Stability against breakup of charges (+1, +4, −2, −3) of masses (3, 2, 1, 1) in a plane

Four point charges move in a continuous plane, with H = Σ pᵢ²/2mᵢ + Σᵢ<ⱼ qᵢqⱼ/rᵢⱼ and ħ = 1. Particles 1 to 4 have charges +1, +4, −2, −3 and masses 3, 2, 1, 1. E is the bottom of the spectrum, at zero total momentum. Labels such as 13 name groups of particles. Is there a bound state, and by how much?

All bounds are rounded outwards (lower ones down, upper ones up). Percentages come from the printed numbers and, except the first trial function's, are rounded down.

By the HVZ theorem the continuum starts at the lowest breakup into two fragments. A trial energy proves binding only against lower bounds on those. A fragment with no attraction counts as 0, and a pair with attraction −g/r and ν = 1/mᵢ + 1/mⱼ has −2g²/ν. Triples are bounded below by a verified local energy (Barta) or by their pairs. Upper bounds come from Gaussians or from their own breakups. Rounded outwards:
13: g = 2, ν = 4/3, energy −6
14: g = 3, ν = 4/3, energy −13.5
23: g = 8, ν = 1.5, energy [−85.334, −85.333]
24: g = 12, ν = 1.5, energy −192
123: [−85.458, −85.333], not shown to be below its pair 23
124: [−192.374, −192.000], not shown to be below its pair 24
134: [−13.525, −13.500], not shown to be below its pair 14
234: [−206.326, −205.343], at least 6.9% below its pair 24

The breakups are:
fragments | their charges | energy
234 + 1 | −1, +1 | [−206.326, −205.343]
13 + 24 | −1, +1 | −198
124 + 3 | +2, −2 | [−192.374, −192.000]
14 + 23 | −2, +2 | [−98.834, −98.833]
123 + 4 | +3, −3 | [−85.458, −85.333]
134 + 2 | −4, +4 | [−13.525, −13.500]
12 + 34 | +5, −5 | 0
The lowest is 234 + 1. If the lowest breakup has oppositely charged fragments, their 1/r tail binds them. Here every breakup is of that type. So the system is bound whatever a trial function gives.

A first trial function is exp(−Σ aᵢⱼrᵢⱼ²), with a₁₃ = 2.4, a₁₄ = 0.77, a₂₃ = 2.5, a₂₄ = 100 and the rest zero. Its kinetic energy is Σaν ≈ (2.4 × 4/3 + 0.77 × 4/3 + 2.5 × 1.5 + 100 × 1.5) ≈ 158.0. Each ⟨1/r⟩ is √(2π/Ω), where Ω is the pair's resistance in a network of conductances aᵢⱼ: Ω₁₂ = 0.5029, Ω₁₃ = 0.3350, Ω₁₄ = 0.5051, Ω₂₃ = 0.3247, Ω₂₄ = 0.009953, Ω₃₄ = 0.3309. The potential energy is 4 × 3.535 − 2 × 4.331 − 3 × 3.527 − 8 × 4.399 − 12 × 25.13 + 6 × 4.358 ≈ −315.7. The total, about −157.7, is 24% short of −206.326.

Sums of such Gaussians, with every aᵢⱼ locally optimized as a random search adds terms, under a growing cap on their widths, give in ball arithmetic the upper bounds U. Margins are relative, and rounded down.
Gaussians | U | margin below −206.326 | below −205.343 (no proof) | seconds
1 | −157.8 | −23.6% | −23.2% | 0.03
3 | −196.4 | −4.82% | −4.36% | 0.1
8 | −205.2 | −0.546% | −0.0697% | 0.4
20 | −208.027 | 0.824% | 1.30% | 1.1
60 | −208.778 | 1.18% | 1.67% | 2.8
200 | −208.875 | 1.23% | 1.72% | 12

U first passes −206.326 with 20 Gaussians. The system is bound, by at least 2.54. A separate splitting of H into triples gives E ≥ −214.19, so the binding energy is at most 8.85.

In the last trial state (⟨1/r⟩ is rounded so as to raise the energy, and ⟨r⟩ is uncertified):
pairs | qᵢqⱼ | ⟨1/r⟩ | ⟨r⟩ | ⟨r⟩ of the pair alone
12 | +4 | 4.6620 | 0.344 | –
13 | −2 | 5.6916 | 0.334 | 0.333
14 | −3 | 4.9897 | 0.346 | 0.222
23 | −8 | 11.925 | 0.189 | 0.0938
24 | −12 | 30.562 | 0.0670 | 0.0625
34 | +6 | 8.6837 | 0.204 | –